Classical spins with pseudo-dipolar and Kitaev terms on the diamond lattice, with J₁, P₁, K₂ and J₃

The infinite diamond lattice has sites (0,0,0), (1,1,1), repeated with periods (2,2,0), (2,0,2) and (0,2,2), with metric R² = x² + y² + z². Each site has a classical unit vector S in three dimensions, and each pair of class 1 has the energy J₁ S·S′ + P₁(n·S)(n·S′), each pair of class 2 has the energy K₂ S_γS′_γ and each pair of class 3 has the energy J₃ S·S′. For the separation (x, y, z) from S to S′, n is the shortest integer vector along it, and γ is the axis on which n vanishes.

class | R² | example | pairs per site
1 | 3 | (0,0,0) to (1,1,1) | 2
2 | 8 | (0,0,0) to (2,2,0) | 6
3 | 11 | (0,0,0) to (−3,1,1) | 6

Bound the ground-state energy per site, E₀, for (J₁, P₁, K₂, J₃) = (3, −2, 3, 1), (5, −1, −2, −2), (−1, −3, 2, −1) and (6, 2, −3, −1).

Lower bounds given as decimals are rounded down. Gaps come from the printed bounds.

The Luttinger–Tisza method relaxes |S| = 1 on every site to ⟨|S|²⟩ = 1 on average. The energy is then a quadratic form in Fourier modes, so E₀ ≥ min λ(k), where λ is the lowest eigenvalue of Λ = ½ Σ M e^(ik·r), summed over the separations r from one sublattice to another, with M the matrix of a bond S·MS′. Here k·r = ux + vy + wz, and the sublattices are those of (0,0,0) and (1,1,1). The nonzero upper entries are
Λ(1x,1x) = Λ(2x,2x) = 2K₂ cos 2v cos 2w
Λ(1x,2x) = Λ(1y,2y) = Λ(1z,2z) = 2J₁(cos u cos v cos w − i sin u sin v sin w) + 2P₁(cos u cos v cos w − i sin u sin v sin w) + 2J₃(cos 3u cos v cos w + i sin 3u sin v sin w + cos u cos 3v cos w + i sin u sin 3v sin w + cos u cos v cos 3w + i sin u sin v sin 3w)
Λ(1x,2y) = Λ(1y,2x) = 2P₁(i cos u cos v sin w − sin u sin v cos w)
Λ(1x,2z) = Λ(1z,2x) = 2P₁(i cos u sin v cos w − sin u cos v sin w)
Λ(1y,1y) = Λ(2y,2y) = 2K₂ cos 2u cos 2w
Λ(1y,2z) = Λ(1z,2y) = −2P₁(cos u sin v sin w − i sin u cos v cos w)
Λ(1z,1z) = Λ(2z,2z) = 2K₂ cos 2u cos 2v

Symmetric points of the zone, with some exact eigenvalues, are:
k₁ = (0°, 0°, 0°): 2K₂ − 2J₁ − 2P₁ − 6J₃ (×3), 2J₁ + 2P₁ + 2K₂ + 6J₃ (×3)
k₂ = (90°, 0°, 0°): −2P₁ − 2K₂ (×2), 2P₁ − 2K₂ (×2), 2K₂ (×2)
k₃ = (90°, 45°, 0°): 0 (×2), and four more
k₄ = (45°, 45°, 45°): J₁ − P₁ − 3J₃, J₁ + 2P₁ − 3J₃ (×2), 3J₃ − J₁ − 2P₁ (×2), P₁ + 3J₃ − J₁

For (3, −2, 3, 1), the largest singular value of M is 3 in class 1, 3 in class 2 and 1 in class 3, so term by term E₀ ≥ −2·3 − 6·3 − 6·1 = −30.
In floating point, λ = −2, −10, −8, −4 at the symmetric points. The least found is −10, at k₂. A grid of N steps along each reciprocal period misses at most B(2π/N)²/8, where B sums bounds on Λ's second derivatives in those phases. With B = 27, the grids N = 8, 64, 8192 (refined only where needed, in interval arithmetic) each have the least λ = −10, and so prove E₀ ≥ −12.1, −10.033, −10.0001, in 1 s.
Coplanar spins with periods (2,0,2), (2,0,−2), (0,4,0), pointing along [−1,0,0] at (0,0,0); [0,0,−1] at (1,1,1); [1,0,0] at (2,2,0); [0,0,1] at (3,3,1), have energies per site, coupling by coupling, of (0, −4, −6, 0) and E = −10. So −10.0001 ≤ E₀ ≤ −10. Relative to the size of the upper bound, the gaps were 200% (terms) and 0.0010% (Luttinger–Tisza, all from the grid and rounding).

For (5, −1, −2, −2), the largest singular value of M is 5 in class 1, 2 in class 2 and 2 in class 3, so term by term E₀ ≥ −2·5 − 6·2 − 6·2 = −34.
Here λ = −8, −4, −0.8284, −12 at the symmetric points. The least found is −12, at k₄. With B = 75/2, the grids N = 8, 64, 8192 each have the least λ = −12, and so prove E₀ ≥ −14.9, −12.046, −12.0001, in 1 s.
Collinear spins with periods (2,0,2), (0,2,2), (2,2,−4), pointing along [1,1,−1] at (0,0,0), (5,1,1); [−1,−1,1] at (1,1,1), (4,0,0), have energies (−5, −1, 0, −6) and E = −12. So −12.0001 ≤ E₀ ≤ −12. The gaps were 183% (terms) and 0.00083% (Luttinger–Tisza, all from the grid and rounding).

For (−1, −3, 2, −1), the largest singular value of M is 10 in class 1, 2 in class 2 and 1 in class 3, so term by term E₀ ≥ −2·10 − 6·2 − 6·1 = −38.
Here λ = −10, −10, −8.3246, −5 at the symmetric points. The least found is −10, at k₁ and k₂. With B = 237/8, the grids N = 8, 64, 8192 each have the least λ = −10, and so prove E₀ ≥ −12.3, −10.036, −10.0001, in 2 s.
Parallel spins along (1,0,0) have energies (−2, −6, 4, −6) and E = −10. So −10.0001 ≤ E₀ ≤ −10. The gaps were 280% (terms) and 0.0010% (Luttinger–Tisza, all from the grid and rounding).

For (6, 2, −3, −1), the largest singular value of M is 12 in class 1, 3 in class 2 and 1 in class 3, so term by term E₀ ≥ −2·12 − 6·3 − 6·1 = −48.
Here λ = −16, −6, −2, −13 at the symmetric points. The least found is −16.3923, at k = (30°, 0°, 0°). With B = 279/8, the grids N = 8, 64, 8192 have the least λ = −16.3212, −16.3909, −16.3923, and so prove E₀ ≥ −19.1, −16.433, −16.3924, in 3 s. The eigenvector there is linearly polarized.
Collinear spins with periods (2,2,0), (2,0,2), (0,2,2), pointing along [−1,0,0] at (0,0,0); [1,0,0] at (1,1,1), have energies (−12, −4, −6, 6) and E = −16. So −16.3924 ≤ E₀ ≤ −16. The gaps were 200% (terms) and 2.5% (Luttinger–Tisza).